The order of the low levels of He₆¹⁰⁺ (triangle with its midpoints, R = 1.25 bohr)

Two electrons move in the continuum around fixed nuclei: He(1), He(2) and He(3) form an equilateral triangle of side 2R, and He(4), He(5) and He(6) are the midpoints of the sides opposite them, in that order, where R = 1.25. In atomic units Ĥ = h₁ + h₂ + 1/r₁₂, with h = −∇²/2 − 2/r_He(1) − 2/r_He(2) − 2/r_He(3) − 2/r_He(4) − 2/r_He(5) − 2/r_He(6). Energies omit the nuclear repulsion, 9·4/1.25 + 3·4/2.165 + 3·4/2.5 ≈ 39.143. The point group is D3h, with He(1) at (1.44, 0, 0) and He(4) at (−0.72, 0, 0) and the others placed by symmetry. Levels are numbered 1¹A₁′, 2¹A₁′, … in each sector. How much of their order can be proved?

Bounds are rounded outwards (lower ones down, upper ones up). Gaps come from the printed numbers.

The states of h below −3.54 are counted by the eigenvalues above 1 of its Birman–Schwinger kernel. Expanding that in 1710 Sturmians, with a bound on the rest, shows that eigenvalue number 24 is at most 0.968, so there are only 23: 5×a₁′ + 5×e′ + 3×a₂″ + 2×e″ + a₂′. Gaussian orbitals |i⟩ approximate those, and e″ + 2×e′ + 2×a₁′ + a₂′ more allow for correlation. Bounds on their residuals prove h ≥ Σ eᵢ|i⟩⟨i| − 3.54(1 − P), where P projects on all 32. These are the main ones used below, with their radius about the centre of charge, their mean inverse distance from each kind of centre (which shows where they sit) and their e:

orbital | √⟨r²⟩ | ⟨1/r_He(1)⟩ | ⟨1/r_He(4)⟩ | e
1a₁′ | 0.858 | 0.72 | 1.33 | −10.202
1e′ | 1.11 | 0.79 | 1.18 | −8.613
2e′ | 1.38 | 0.93 | 0.96 | −7.049
2a₁′ | 1.49 | 1.02 | 0.79 | −6.967
1a₂″ | 1.2 | 0.62 | 0.88 | −6.620
1e″ | 1.5 | 0.61 | 0.73 | −5.229

Without repulsion a configuration has its bare energy, the sum of its e. A state with an electron outside P is only known to lie above −10.202 − 3.54 = −13.742, a ceiling on every bound from these orbitals. Bazley's projection restores part of the repulsion: by Cauchy–Schwarz, 1/r₁₂ is at least the operator that is (Q r₁₂ Q)⁻¹ on a set Q of configurations and 0 elsewhere, so that replacement lowers every level. Here Q holds all 1024 products, and the true Ĥ in the same space gives upper bounds (27 s). Each gap is relative to the level's distance below the one-electron ion at −10.200.

level | leading configuration (uncertified) | its bare energy | lower | upper | gap
1¹A₁′ | (1a₁′)² 98% | −10.202 − 10.202 = −20.404 | −19.370 | −19.321 | 0.54%
1³E′ | 1a₁′ 1e′ 99% | −10.202 − 8.613 = −18.815 | −18.098 | −18.085 | 0.16%
1¹E′ | 1a₁′ 1e′ 96% | −10.202 − 8.613 = −18.815 | −17.746 | −17.678 | 0.91%
2¹E′ | (1e′)² 49% | −8.613 − 8.613 = −17.226 | −16.648 | −16.634 | 0.22%
2³E′ | 1a₁′ 2e′ 99% | −10.202 − 7.049 = −17.251 | −16.540 | −16.517 | 0.36%
1³A₁′ | 1a₁′ 2a₁′ 99% | −10.202 − 6.967 = −17.169 | −16.515 | −16.489 | 0.41%
1³A₂′ | (1e′)² 99% | −8.613 − 8.613 = −17.226 | −16.493 | −16.477 | 0.25%
2¹A₁′ | 1a₁′ 2a₁′ 75% | −10.202 − 6.967 = −17.169 | −16.443 | −16.380 | 1.0%
3¹A₁′ | (1e′)² 76% | −8.613 − 8.613 = −17.226 | −16.255 | −16.176 | 1.3%
3¹E′ | (1e′)² 48% | −8.613 − 8.613 = −17.226 | −16.184 | −16.095 | 1.5%
1³A₂″ | 1a₁′ 1a₂″ 99% | −10.202 − 6.620 = −16.822 | −16.084 | −16.058 | 0.44%
1¹A₂″ | 1a₁′ 1a₂″ 98% | −10.202 − 6.620 = −16.822 | −15.951 | −15.882 | 1.2%
2³A₂′ | 1e′ 2e′ 98% | −8.613 − 7.049 = −15.662 | −15.106 | −15.092 | 0.29%
2³A₁′ | 1e′ 2e′ 97% | −8.613 − 7.049 = −15.662 | −15.096 | −15.079 | 0.35%
3³E′ | 1e′ 2e′ 85% | −8.613 − 7.049 = −15.662 | −14.995 | −14.970 | 0.52%
4¹E′ | 1e′ 2a₁′ 47% | −8.613 − 6.967 = −15.580 | −14.954 | −14.906 | 1.0%
4³E′ | 1e′ 2a₁′ 84% | −8.613 − 6.967 = −15.580 | −14.945 | −14.917 | 0.59%
1¹A₂′ | 1e′ 2e′ 95% | −8.613 − 7.049 = −15.662 | −14.870 | −14.827 | 0.93%
1¹E″ | 1a₁′ 1e″ 79% | −10.202 − 5.229 = −15.431 | −14.814 | −14.794 | 0.44%

The same calculation puts every other level at −14.793 or above, so exactly 5·1 + 5·2 + 5·3 + 4·6 = 54 states lie lower, counting each level's spin and spatial degeneracy. The proved order is 1¹A₁′ < 1³E′ < 1¹E′ < 2¹E′ < 2³E′ < {1³A₁′, 1³A₂′} < 2¹A₁′ < {3¹A₁′, 3¹E′} < 1³A₂″ < 1¹A₂″ < {2³A₂′, 2³A₁′} < 3³E′ < {4¹E′, 4³E′} < 1¹A₂′ < 1¹E″, with overlapping enclosures in braces. Repulsion puts 4³E′ below 1¹A₂′, although 1e′ 2a₁′ starts 0.082 above 1e′ 2e′.

Separate Temple–Lehmann bounds with correlated Gaussians narrow 1¹A₁′ to [−19.325764, −19.325595], 1³E′ to [−18.08723, −18.08579] and 1¹E′ to [−17.68850, −17.68534].

Where one configuration makes up at least half of both a triplet and a singlet of the same symmetry, the best of these enclosures test Hund's rule. The means are those of the pure configuration in each spin:

configuration | levels | ⟨r₁₂⟩ | ⟨1/r₁₂⟩ | singlet − triplet | lower level
1a₁′ 1e′ | 1³E′, 1¹E′ | 1.52, 1.07 | 0.746, 1.24 | [0.39729, 0.40189] | triplet
1a₁′ 2a₁′ | 1³A₁′, 2¹A₁′ | 1.63, 1.57 | 0.695, 0.880 | [0.046, 0.135] | triplet
1a₁′ 1a₂″ | 1³A₂″, 1¹A₂″ | 1.47, 1.27 | 0.783, 0.997 | [0.107, 0.202] | triplet
1e′ 2e′ | 2³A₂′, 1¹A₂′ | 1.95, 1.37 | 0.577, 0.896 | [0.222, 0.279] | triplet